A lower bound on the ²P° energy of Zn²⁵⁺ from three moments of the distance between electrons

In Zn²⁵⁺, N = 5 electrons move around a fixed nucleus of charge Z = 30. In atomic units their nonrelativistic Hamiltonian is H = Σ h_i + Σ 1/r_ij, with h = −½∇² − Z/r and the second sum over the 10 pairs. We bound E, the lowest energy with total spin S = 1/2, orbital angular momentum L = 1 and odd parity, in the continuum and not just in a basis set. H conserves those and the z components of S and L, so we fix them all. States and levels of H always mean those of this sector. Working is shown rounded, but the final bounds have been verified in interval arithmetic from the exact integrals. Bounds on E are rounded outwards, and the windows between them come from the printed numbers. Some other working uses unrounded values, so its last digits may not match, and a number printed as zero may only be small.

Shells and pairs
The levels of h are −Z²/2n², which is −450 for the K shell (1s) and −112.5 for the L shell (2s and 2p). Call everything orthogonal to them external, or X. There h ≥ −Z²/18 = −50.0. The lowest occupation of the shells is K²L³, with a one-electron energy of −(11/8)Z² = −1237.5. It has two ²P° terms, from the configurations A = 1s² 2s² 2p and B = 1s² 2p³.

The mean of any function of r₁₂ in a pair state is a combination of the direct and exchange radial integrals F^k and G^k of its k-th Legendre component. For Z = 1 these are:
integral | r₁₂ | 1/r₁₂ | 1/r₁₂²
F⁰(1s,1s) | 35/16 | 5/8 | 2/3
F⁰(1s,2s) | 1007/162 | 17/81 | 0.09007
G⁰(1s,2s) | −896/19683 | 16/729 | 512/10935
F⁰(1s,2p) | 2549/486 | 59/243 | 0.08833
G¹(1s,2p) | −896/2187 | 112/2187 | 256/3645
F⁰(2s,2s) | 2167/256 | 77/512 | 4/105
F⁰(2s,2p) | 2001/256 | 83/512 | 17/420
G¹(2s,2p) | −837/256 | 45/512 | 3/56
F⁰(2p,2p) | 1815/256 | 93/512 | 11/210
F²(2p,2p) | −165/256 | 45/512 | 2/21

They scale as 1/Z, Z and Z². Here are the pair states at Z = 30, with the mean number of pairs that the ²P° terms have in each.
pair | number in A | number in B | integrals | ⟨r₁₂⟩ | ⟨1/r₁₂⟩ | ⟨1/r₁₂²⟩
1s² ¹S | 1 | 1 | F⁰ | 0.07292 | 18.75 | 600.0
1s2s ¹S | 1 | 0 | F⁰ + G⁰ | 0.2057 | 6.955 | 123.2
1s2s ³S | 3 | 0 | F⁰ − G⁰ | 0.2087 | 5.638 | 38.92
1s2p ¹P° | 1/2 | 3/2 | F⁰ + (1/3)G¹ | 0.1703 | 7.796 | 100.6
1s2p ³P° | 3/2 | 9/2 | F⁰ − (1/3)G¹ | 0.1794 | 6.772 | 58.43
2s² ¹S | 1 | 0 | F⁰ | 0.2822 | 4.512 | 34.29
2s2p ¹P° | 1/2 | 0 | F⁰ + (1/3)G¹ | 0.2242 | 5.742 | 52.50
2s2p ³P° | 3/2 | 0 | F⁰ − (1/3)G¹ | 0.2969 | 3.984 | 20.36
2p² ¹S | 0 | 2/3 | F⁰ + (2/5)F² | 0.2277 | 6.504 | 81.43
2p² ³P | 0 | 3/2 | F⁰ − (1/5)F² | 0.2406 | 4.922 | 30.00
2p² ¹D | 0 | 5/6 | F⁰ + (1/25)F² | 0.2355 | 5.555 | 50.57
The pairs 2s² ¹S and 2p² ¹S have the same symmetry. The element between them, −G¹(2s,2p)/√3, is 0.06292 for r₁₂, −1.522 for 1/r₁₂ and −27.84 for 1/r₁₂². That is all that connects A and B, with a factor √6/3.

The upper bound
Summed over the pairs, the repulsion is 18.75 + 6.955 + 3·5.638 + (1/2)·7.796 + (3/2)·6.772 + 4.512 + (1/2)·5.742 + (3/2)·3.984 = 70.0 in A, likewise 77.3 in B, and −1.2 between them. The lower eigenvalue of that matrix is 69.8, so the hydrogenic state has the energy −1167.7. With Z − q in place of Z in its orbitals, it has −(11/8)(Z² − q²) + 2.328(Z − q). That is least at q = 0.846, and gives E ≤ −1168.6. Hydrogenic orbitals with the separate charges 29.7 for 1s, 28.6 for 2s and 27.8 for 2p, made orthogonal in order of n, give E ≤ −1169.0 from A alone.

A first lower bound
Bazley's inequality says that 1/r₁₂ ≥ Π(Π r₁₂ Π)⁻¹Π for any projector Π on pair states. For each pair we may choose Π according to where the other electrons are, since that commutes with everything that acts on the pair. Take Π to project on the KK, KL or LL pair states, whichever makes the number of K electrons 2. The resulting Hamiltonian conserves the occupation of the shells. With two K electrons, each pair within the K and L shells keeps a repulsion of 1/⟨r₁₂⟩. The exception is 2s² ¹S with 2p² ¹S, whose 2 × 2 matrix has to be inverted. That gives them 3.777 and 4.679, with −1.044 between them. All other pairs keep nothing.

In K²L³ the repulsion kept is 13.71 + 4.862 + 3·4.791 + (1/2)·5.873 + (3/2)·5.575 + 3.777 + (1/2)·4.460 + (3/2)·3.368 = 55.3 in A, likewise 60.5 in B, and −0.9 between them. The lower eigenvalue of that matrix is 55.2, which gives an energy of −1182.3. In K²L²X, the K and L electrons must have spin 0 or 1. Of such terms, 1s² 2s² with 1s² 2p² ¹S keeps the least repulsion, 13.71 + 4.862 + 3·4.791 + 3.777 = 36.7 in 1s² 2s², likewise 41.0 in 1s² 2p², and −1.0 between them. The lower eigenvalue of that matrix is 36.5. In the same way, each other occupation that occurs in the sector has a floor under its energy.
occupation | one-electron energy ≥ | lowest term | repulsion kept | floor
K²L²X | −1175.0 | 1s² 2s² with 1s² 2p² ¹S | 36.5 | −1138.5
K²LX² | −1112.5 | 1s² 2s ²S | 23.3 | −1089.2
KL⁴ | −900.0 | – | 0 | −900.0
KL³X | −837.5 | – | 0 | −837.5
KL²X² | −775.0 | – | 0 | −775.0
L⁵ | −562.5 | – | 0 | −562.5
L⁴X | −500.0 | – | 0 | −500.0
L³X² | −437.5 | – | 0 | −437.5
Of the remaining occupations that symmetry doesn't rule out, K²X³ has the lowest floor, −1036.3.
Every floor is higher, so E ≥ −1182.4.

Spending the spare energy
The other occupations have energy to spare, and we can trade it for more repulsion in the lowest one. Write V = 1/r₁₂, W = Π(Π r₁₂ Π)⁻¹Π and Q = 1 − Π. Bazley's inequality loses Δ = ΠVΠ − W. For any operator Y, expanding (1 − r₁₂Y)†V(1 − r₁₂Y) ≥ 0 gives V ≥ Y + Y† − Y†r₁₂Y. With Y = (1 − τ)W + τVΠ, that is V ≥ ΠVΠ − (1 − τ)²Δ + τ(QVΠ + ΠVQ). The last term takes the pair out of Π, and we remove it by completing a square with any κ > 0:
V ≥ ΠVΠ − (1 − τ)²Δ − τ²σ²/κ − κQ, where σ² = ΠV²Π − (ΠVΠ)².
The best τ is Δκ/(Δκ + σ²), which recovers τΔ. In return, a pair that is outside Π now attracts with strength κ. We use this only where the other electrons' shells are those of K²L³ less a pair in Π, with its own κ and τ for KK, KL and LL pairs, and keep Bazley's inequality elsewhere.

For example, 1s2s ³S has Δ = 5.638 − 1/0.2087 = 0.847 and σ² = 38.92 − 5.638² = 7.14. For small κ a class of pairs recovers about κΔ²/σ². Summed over the pairs:
pairs | Δ | σ² | Δ²/σ² in A
KK | 5.04 | 248 | 0.10
KL | 7.39 in A, 8.27 in B | 135 in A, 116 in B | 0.40
LL | 2.30 in A, 3.46 in B, −0.391 between | 28.1 in A, 49.6 in B, −9.04 between | 0.19

Each other occupation pays for every pair whose removal leaves the same shells as removing a pair from K²L³. Its spare energy, the height of its floor above −1182.3, has to cover both that payment and the gain in the bound.
occupation | spare energy | payment
K²L²X | 43.8 | 2κ_KL + 2κ_LL
K²LX² | 93.2 | κ_LL
KL⁴ | 282.3 | 4κ_KK + 6κ_KL
KL³X | 344.8 | κ_KK + 3κ_KL
KL²X² | 407.3 | κ_KL
L⁵ | 619.8 | 10κ_KK
L⁴X | 682.3 | 4κ_KK
L³X² | 744.8 | κ_KK

The occupation with the least to spare for each payment is K²L²X. A unit of its spare energy buys at first 0.40/2 = 0.20 from KL pairs or 0.19/2 = 0.094 from LL pairs. It pays nothing for KK pairs, so only the other occupations limit κ_KK. We optimize the prices in several forms, to two digits, and note which occupation has the least left over.
form | κ_KK | κ_KL | κ_LL | least left over | gain
all equal | 9.8 | 9.8 | 9.8 | K²L²X | 4.4
only KK pairs | 61 | 0 | 0 | L⁵ | 2.8
only KK and KL pairs | 41 | 18 | 0 | K²L²X | 6.0
only KK and LL pairs | 61 | 0 | 19 | K²L²X | 4.1
all free | 49 | 13 | 5 | K²L²X | 6.3

The proof
KK pairs: σ²/κ is 248/49 = 5.07, so take τ = 0.50 ≈ 5.04/(5.04 + 5.07). The loss is 0.50²·5.04 + 0.50²·5.07 = 2.53.
KL pairs: σ²/κ is 135/13 = 10.4, so take τ = 0.42 ≈ 7.39/(7.39 + 10.4). The loss is 0.58²·7.39 + 0.42²·10.4 = 4.32 in A, 4.36 in B.
LL pairs: σ²/κ is 28.1/5 = 5.62, so take τ = 0.29 ≈ 2.30/(2.30 + 5.62). The loss is 0.71²·2.30 + 0.29²·5.62 = 1.63 in A, 2.58 in B, −0.349 between.
So K²L³ keeps a repulsion of 61.6 in A, 67.8 in B and −0.9 between them, with the lower eigenvalue 61.4, for an energy of −1176.1. After paying, the lowest other floors are −1138.5 − 2·13 − 2·5 = −1174.5 for K²L²X, −900.0 − 4·49 − 6·13 = −1174.0 for KL⁴ and −1089.2 − 5 = −1094.2 for K²LX².

Result
−1176.1 ≤ E ≤ −1169.0. The window of 7.1 is 10% of the hydrogenic state's repulsion, where Bazley's inequality alone left 13.4.